Order of two Bloch levels at A in a hexagonal lattice with space group P6̄m2

A particle in the infinite continuum has H = −∇² + V, with

V = −0.2 C₁ − 0.05 C₂ − 0.05 C₃
C₁ = cos z
C₂ = sin x − sin y − sin(x − y)
C₃ = [sin x − sin y − sin(x − y)] cos z

The coordinates are the phases bᵢ·r of the cell's reciprocal basis, so ∇² = ∂x² + ∂x∂y + ∂y² + 0.25∂z², with energies in units of ħ²b₁²/2m. Reciprocal vectors G = (h, j, l) have integer entries, and |G|² = h² + hj + j² + 0.25l².

At Bloch vector k = (0, 0, 1/2), sector A is even under (x, y, z) → (−x + y, −x, −z) and (−x + y, y, z). Sector B is even under (x, x − y, z), and odd under (−x + y, y, −z). Bound their lowest levels, E_A and E_B, and Δ = E_B − E_A.

Bounds are rounded outwards (lower ones down, upper ones up). Percentages and bounds on Δ come from the printed numbers.

Term by term V ≥ −(0.2×1 + 0.05×3 + 0.05×3) = −0.5, and subdividing the cell proves V ≥ v = −0.46.

Sector A has symmetrized waves of kinetic energy 0.0625, 0.5625, 1.0625, …, of which six are needed.

function | kinetic energy t | mean square
f₁ = cos(z/2) | 0.0625 | 1/2
f₂ = cos(3z/2) | 0.5625 | 1/2
f₃ = [sin x − sin y − sin(x − y)] cos(z/2) | 1.0625 | 3/4
f₄ = [sin x − sin y − sin(x − y)] cos(3z/2) | 1.5625 | 3/4
f₅ = cos(5z/2) | 1.5625 | 1/2
f₆ = [sin x − sin y − sin(x − y)] cos(5z/2) | 2.5625 | 3/4

C₁f₁ = (1/2) f₁ + (1/2) f₂
C₂f₁ = f₃
C₃f₁ = (1/2) f₃ + (1/2) f₄
Vf₁ = −0.1 f₁ − 0.1 f₂ − 0.075 f₃ − 0.025 f₄
C₁f₂ = (1/2) f₁ + (1/2) f₅
C₂f₂ = f₄
C₃f₂ = (1/2) f₃ + (1/2) f₆
Vf₂ = −0.1 f₁ − 0.025 f₃ − 0.05 f₄ − 0.1 f₅ − 0.025 f₆

So f₁ has energy θ = 0.0625 − 0.1 = −0.0375, and squared couplings (after normalization) w₂ = 0.1² = 0.01, w₃ = 0.075²×(3/2) = 0.0084375 and w₄ = 0.025²×(3/2) = 0.0009375. Orthogonal to f₁ and f₂, H ≥ t + v ≥ 1.0625 − 0.46 = 0.6025. So E = −0.069 is a lower bound if the Schur complement of H − E on f₁ and f₂ is nonnegative. Each other function lowers that by at most the product of its couplings over t + v − E, which leaves 1/2 × [[a, b], [b, c]], with
a = 0.0315 − 0.0084375/0.6715 − 0.0009375/1.1715 ≥ 0.01813
c = 0.6315 − 0.0009375/0.6715 − 0.01375/1.1715 − 0.0009375/2.1715 ≥ 0.61793
|b| = |−0.1 − 0.0028125/0.6715 − 0.001875/1.1715| ≤ 0.10579
As a > 0 and ac ≥ b², E_A ≥ −0.069. From above, f₁ + u f₂ has energy (−0.0375 − 0.2 u + 0.5625 u²)/(1 + u²), and u = 0.16 gives E_A ≤ −0.0537.

Sector B starts at t = 0.0625, 0.5625, 1.0625, …, of which six are needed.

function | t | mean square
g₁ = sin(z/2) | 0.0625 | 1/2
g₂ = sin(3z/2) | 0.5625 | 1/2
g₃ = [sin x − sin y − sin(x − y)] sin(z/2) | 1.0625 | 3/4
g₄ = [sin x − sin y − sin(x − y)] sin(3z/2) | 1.5625 | 3/4
g₅ = sin(5z/2) | 1.5625 | 1/2
g₆ = [sin x − sin y − sin(x − y)] sin(5z/2) | 2.5625 | 3/4

C₁g₁ = −(1/2) g₁ + (1/2) g₂
C₂g₁ = g₃
C₃g₁ = −(1/2) g₃ + (1/2) g₄
Vg₁ = 0.1 g₁ − 0.1 g₂ − 0.025 g₃ − 0.025 g₄
C₁g₂ = (1/2) g₁ + (1/2) g₅
C₂g₂ = g₄
C₃g₂ = (1/2) g₃ + (1/2) g₆
Vg₂ = −0.1 g₁ − 0.025 g₃ − 0.05 g₄ − 0.1 g₅ − 0.025 g₆

Here θ = 0.0625 + 0.1 = 0.1625, and w₂ = 0.1² = 0.01, w₃ = 0.025²×(3/2) = 0.0009375 and w₄ = 0.025²×(3/2) = 0.0009375. Keeping g₁ and g₂, with E = 0.133 below 1.0625 − 0.46:
a = 0.0295 − 0.0009375/0.4695 − 0.0009375/0.9695 ≥ 0.0265
c = 0.4295 − 0.0009375/0.4695 − 0.01375/0.9695 − 0.0009375/1.9695 ≥ 0.4128
|b| = |−0.1 − 0.0009375/0.4695 − 0.001875/0.9695| ≤ 0.104
As a > 0 and ac ≥ b², E_B ≥ 0.133. From above, g₁ + u g₂ has energy (0.1625 − 0.2 u + 0.5625 u²)/(1 + u²), and u = 0.24 gives E_B ≤ 0.139.

So far 0.1867 ≤ Δ ≤ 0.208, which already puts A lower. Now let P project on a sector's n functions of least kinetic energy, listed above or not. Ritz's upper bound ignores the rest. Schur's lower bound keeps the couplings to them, but lowers V to −0.46 among them. Aronszajn's lowers W = V + 0.46 ≥ 0 to WP(PWP)⁻¹PW, and also bounds the second level, which Temple's inequality needs.

sector | n | Ritz (upper) | Schur | Aronszajn | Temple | (upper − best lower)/splitting | time
A | 1 | −0.037 | −0.100 | −0.093 | −0.132 | 28% | 6 ms
A | 4 | −0.0626 | −0.0651 | −0.0650 | −0.0673 | 1.2% | 6 ms
A | 9 | −0.064440 | −0.064477 | −0.064476 | −0.064607 | 0.018% | 5 ms
A | 20 | −0.06447289 | −0.06447297 | −0.06447297 | −0.06447350 | 4.0×10⁻⁵% | 7 ms
B | 1 | 0.17 | 0.02 | 0.03 | 0.01 | 70% | 5 ms
B | 4 | 0.1376 | 0.1345 | 0.1347 | 0.1308 | 1.5% | 5 ms
B | 9 | 0.1354689 | 0.1354617 | 0.1354618 | 0.1354210 | 0.0036% | 5 ms
B | 20 | 0.13546265 | 0.13546256 | 0.13546256 | 0.13546172 | 4.5×10⁻⁵% | 6 ms

Hence 0.19993545 ≤ Δ ≤ 0.19993562, and A is lower. Among all the levels at this k (uncertified), E_A is band 1 and E_B is band 2.

First-order perturbation theory gives Δ = 0.2. Second order gives −0.0375 − 0.01/0.5 − 0.0084375/1 − 0.0009375/1.5 ≈ −0.06656 for A, which is provably too low, by about 1.0% of |Δ|. For B it gives 0.1625 − 0.01/0.5 − 0.0009375/1 − 0.0009375/1.5 ≈ 0.14094, which is provably too high, by about 2.7% of |Δ|.

Against E_A ≈ −0.06447296 (from a more precise calculation), at n = 9 the Ritz value, −0.06444052, is 0.00003244 too high and the Schur bound, −0.06447626, is 0.00000330 too low. The omitted part of the state has mean kinetic energy 3.3 and mean potential −0.17 (uncertified), where the bound assumes −0.46. Giving every omitted function the least of their kinetic energies, 3.0625, makes the Schur bound −0.06447969, which multiplies its error by 2.0. Using the floor −0.5 instead makes the Schur bound −0.06447677, which multiplies its error by 1.2.